4 fermions (2 up, 2 down) with Coulomb and harmonic forces in 2D

In the 2D continuum (ħ = 1), 4 fermions (2 up, 2 down) have H = Σ pᵢ²/2 + Σ (−1/rᵢⱼ + 2rᵢⱼ²), with 6 pairs. Bound the lowest energy E at zero total momentum.

Final and intermediate bounds are rounded outwards (lower ones down, upper ones up), with their coefficients rounded in the safe direction. Gaps come from the printed numbers.

1. Hall and Post's identity. At zero total momentum Σ pᵢ² = Σ (pᵢ − pⱼ)²/4, so H is 1/2 of a sum over pairs of h = −∇² − 2/r + 4r². Total spin at least 0 makes at least 3·4·2/8 = 3 of the 6 pairs triplets on average, and those are odd in r. Odd levels lie higher, so that least number is the worst case.

2. A Coulomb envelope. Positive powers of r are convex in 1/r, so they lie above their tangents, and −∇² − g/r ≥ −g²/(2ℓ + 1)² at angular momentum ℓ.
Touching at r = 0.2, h ≥ −∇² + 0.48 − 2.064/r ≥ 0.48 − 2.064²/1 ≥ −3.781 for even pairs.
Touching at r = 0.8, h ≥ −∇² + 7.68 − 6.096/r ≥ 7.68 − 6.096²/9 ≥ 3.550 for odd pairs.
So E ≥ (3/2)(−3.781) + (3/2)·3.550 ≥ −0.35.

3. Local energies. If φu > 0 and Q = r(h − ε)(φu)/φ ≥ 0, then h ≥ ε at that angular momentum, by Barta's inequality. The polynomial u is the series solution of Q = 0, cut off and rounded down.
Even pairs are lowest at ℓ = 0.
ε = −3.4, φ = exp(−2.1r − 0.5r²): Q = −ru″ − (1 − 4.2r − 2r²)u′ + (0.1 + 0.99r − 4.2r² + 3r³)u.
Then u = 1 + 0.1r gives Q ≥ 1.42r − 3.91r² + 2.58r³ + 0.3r⁴ ≥ r(r − 0.68)²(2.98 + 0.3r), term by term.
ε = −2.98, φ = exp(−2.7r − 0.5r²): Q = −ru″ − (1 − 5.4r − 2r²)u′ + (0.7 − 2.31r − 5.4r² + 3r³)u.
Then u = 1 + 0.7r + 0.49r² gives Q ≥ 0.018r² + 0.0481r³ − 0.546r⁴ + 1.47r⁵ ≥ r²(r − 0.20)²(0.042 + 1.47r), term by term.
ε = −2.942, φ = exp(−3.1r − 0.5r²): Q = −ru″ − (1 − 6.2r − 2r²)u′ + (1.1 − 4.668r − 6.2r² + 3r³)u.
Then u = 1 + 1.1r + 0.8405r² + 0.2457r³ gives Q ≥ 0.00065r² + 0.45883r³ − 1.5839r⁴ + 0.99816r⁵ + 0.7371r⁶ ≥ r³(r − 0.51)²(1.75 + 0.7371r), term by term.
Odd pairs are lowest at ℓ = 1.
ε = 5.18, φ = r·exp(−0.83r − 0.8r²): Q = −ru″ − (3 − 1.66r − 3.2r²)u′ + (0.49 + 0.5311r − 2.656r² + 1.44r³)u.
Then u = 1 + 0.163r gives Q ≥ 0.001 + 0.8815r − 2.048r² + 1.007r³ + 0.2347r⁴ ≥ r(r − 0.796)²(1.380 + 0.2347r), term by term.
ε = 5.29, φ = r·exp(−1.5r − 0.8r²): Q = −ru″ − (3 − 3r − 3.2r²)u′ + (2.5 − 1.14r − 4.8r² + 1.44r³)u.
Then u = 1 + 0.833r + 0.430r² gives Q ≥ 0.001 + 0.0015r + 0.5709r² − 0.2966r³ − 0.8645r⁴ + 0.6192r⁵ ≥ r²(r − 1.08)²(0.4729 + 0.6192r), term by term.
ε = 5.321, φ = r·exp(−1.7r − 0.8r²): Q = −ru″ − (3 − 3.4r − 3.2r²)u′ + (3.1 − 1.811r − 5.44r² + 1.44r³)u.
Then u = 1 + 1.033r + 0.6129r² + 0.1375r³ gives Q ≥ 0.001 + 0.0003r + 0.000047r² + 0.46182r³ − 0.77567r⁴ + 0.13457r⁵ + 0.198r⁶ ≥ r³(r − 0.94)²(0.506 + 0.198r), term by term.
The first polynomials give E ≥ (3/2)(−3.4) + (3/2)·5.18 = 2.67, and the last E ≥ (3/2)(−2.942) + (3/2)·5.321 ≥ 3.56.

4. A trial state. Fill the unit oscillator's orbitals, labelled by right and left circular quanta: (0,0) (1,0) for both spins. The pair distribution follows from the form factors ⟨a|e^(ik·r)|b⟩, quoted without e^(−x/2), where x = k²/2. Each mode contributes the Laguerre polynomial Lₙ(y) on the diagonal, and the squared modulus (m!/n!)y^(n−m)[Lₘ^(n−m)(y)]² between m < n quanta, with y = x/2. The squared form factors between different orbitals are x/2 for (0,0)(1,0).
The diagonal form factors sum to 4 − x, whose square is 16 − 8x + x².
Exchange removes the sum of all squared moduli, 2 + x²/4 (each spin).
Halving the rest, Σ⟨e^(ik·rᵢⱼ)⟩ = (6 − 4x + x²/4)e^(−x). By Fourier transformation, xʲe^(−x) adds to ⟨rˢ⟩ the Gaussian's value times (−s/2)(1 − s/2)…(j − 1 − s/2).
In Σ⟨1/rᵢⱼ⟩ the powers of x count as 1, 1/2, 3/4 times √(π/2), which gives (6 − 2 + 3/16)·√(π/2) ≥ 5.2482.
In Σ⟨rᵢⱼ²⟩ the powers of x count as 1, −1, 0 times 2, which gives (6 + 4)·2 = 20.
No particle can lose a quantum, so the centre of mass is in its ground state, and the relative motion has the oscillator energy 2 + 3 = 5, half of it kinetic.

5. The upper bound. Stretching that state by t gives ⟨H⟩ ≤ 5/(2t²) − 5.2482/t + 40t². At t = 0.43, E ≤ 8.72.

Result: 3.56 ≤ E ≤ 8.72. Relative to the trial state's kinetic energy, (5/2)/0.43² ≈ 13.5, the gaps are 67.2% (Coulomb envelope), 44.8% (first polynomial) and 38.2% (last polynomial). The pair's numerical solution, which guided each ε, would give 3.65 (uncertified).

Second case. 4 fermions (2 up, 2 down) have H = Σ pᵢ²/2 + Σ (−1/rᵢⱼ + 8rᵢⱼ²), with 6 pairs.

1. Hall and Post's identity. At zero total momentum Σ pᵢ² = Σ (pᵢ − pⱼ)²/4, so H is 1/2 of a sum over pairs of h = −∇² − 2/r + 16r². Total spin at least 0 makes at least 3·4·2/8 = 3 of the 6 pairs triplets on average, and those are odd in r.

2. A Coulomb envelope.
Touching at r = 0.2, h ≥ −∇² + 1.92 − 2.256/r ≥ 1.92 − 2.256²/1 ≥ −3.170 for even pairs.
Touching at r = 0.57, h ≥ −∇² + 15.5952 − 7.926176/r ≥ 15.5952 − 7.926176²/9 ≥ 8.614 for odd pairs.
So E ≥ (3/2)(−3.170) + (3/2)·8.614 ≥ 8.16.

3. Local energies.
Even pairs are lowest at ℓ = 0.
ε = −1.4, φ = exp(−2.1r − r²): Q = −ru″ − (1 − 4.2r − 4r²)u′ + (0.1 + 0.99r − 8.4r² + 12r³)u.
Then u = 1 + 0.1r gives Q ≥ 1.42r − 7.91r² + 11.1r³ + 1.2r⁴ ≥ 0, as 7.91² ≤ 4·1.42·11.1.
ε = −0.99, φ = exp(−3.5r − r²): Q = −ru″ − (1 − 7r − 4r²)u′ + (1.5 − 7.26r − 14r² + 12r³)u.
Then u = 1 + 1.5r + 1.372r² gives Q ≥ 0.002r + 2.376r² − 7.9848r³ − 1.208r⁴ + 16.464r⁵ ≥ r²(r − 0.428)²(12.88 + 16.464r), term by term.
ε = −0.92, φ = exp(−4.1r − r²): Q = −ru″ − (1 − 8.2r − 4r²)u′ + (2.1 − 11.89r − 16.4r² + 12r³)u.
Then u = 1 + 2.1r + 2.43r² + 1.33r³ gives Q ≥ 0.02r + 0.016r² + 3.618r³ − 14.51r⁴ + 7.348r⁵ + 15.96r⁶ ≥ r³(r − 0.4181)²(20.693 + 15.96r), term by term.
Odd pairs are lowest at ℓ = 1.
ε = 11.9, φ = r·exp(−1.2r − 1.6r²): Q = −ru″ − (3 − 2.4r − 6.4r²)u′ + (1.6 − 0.54r − 7.68r² + 5.76r³)u.
Then u = 1 + 0.53r gives Q ≥ 0.01 + 1.58r − 4.58r² + 1.68r³ + 3.05r⁴ ≥ r(r − 0.55)²(5.03 + 3.05r), term by term.
ε = 12.20, φ = r·exp(−2r − 1.6r²): Q = −ru″ − (3 − 4r − 6.4r²)u′ + (4 − 3.4r − 12.8r² + 5.76r³)u.
Then u = 1 + 1.333r + 0.908r² gives Q ≥ 0.001 + 2.095r² − 2.7672r³ − 3.9444r⁴ + 5.2300r⁵ ≥ r²(r − 0.741)²(3.806 + 5.2300r), term by term.
ε = 12.26, φ = r·exp(−2.4r − 1.6r²): Q = −ru″ − (3 − 4.8r − 6.4r²)u′ + (5.2 − 5.22r − 15.36r² + 5.76r³)u.
Then u = 1 + 1.733r + 1.513r² + 0.6051r³ gives Q ≥ 0.001 + 0.006r + 0.00084r² + 2.4696r³ − 4.7984r⁴ − 0.57946r⁵ + 3.4853r⁶ ≥ r³(r − 0.736)²(4.550 + 3.4853r), term by term.
The first polynomials give E ≥ (3/2)(−1.4) + (3/2)·11.9 = 15.75, and the last E ≥ (3/2)(−0.92) + (3/2)·12.26 = 17.01.

4. A trial state. As in the last case.

5. The upper bound. Stretching that state by t gives ⟨H⟩ ≤ 5/(2t²) − 5.2482/t + 160t². At t = 0.32, E ≤ 24.40.

Result: 17.01 ≤ E ≤ 24.40. Relative to the trial state's kinetic energy, (5/2)/0.32² ≈ 24.4, the gaps are 66.6% (Coulomb envelope), 35.5% (first polynomial) and 30.3% (last polynomial). The pair's numerical solution would give 17.22 (uncertified).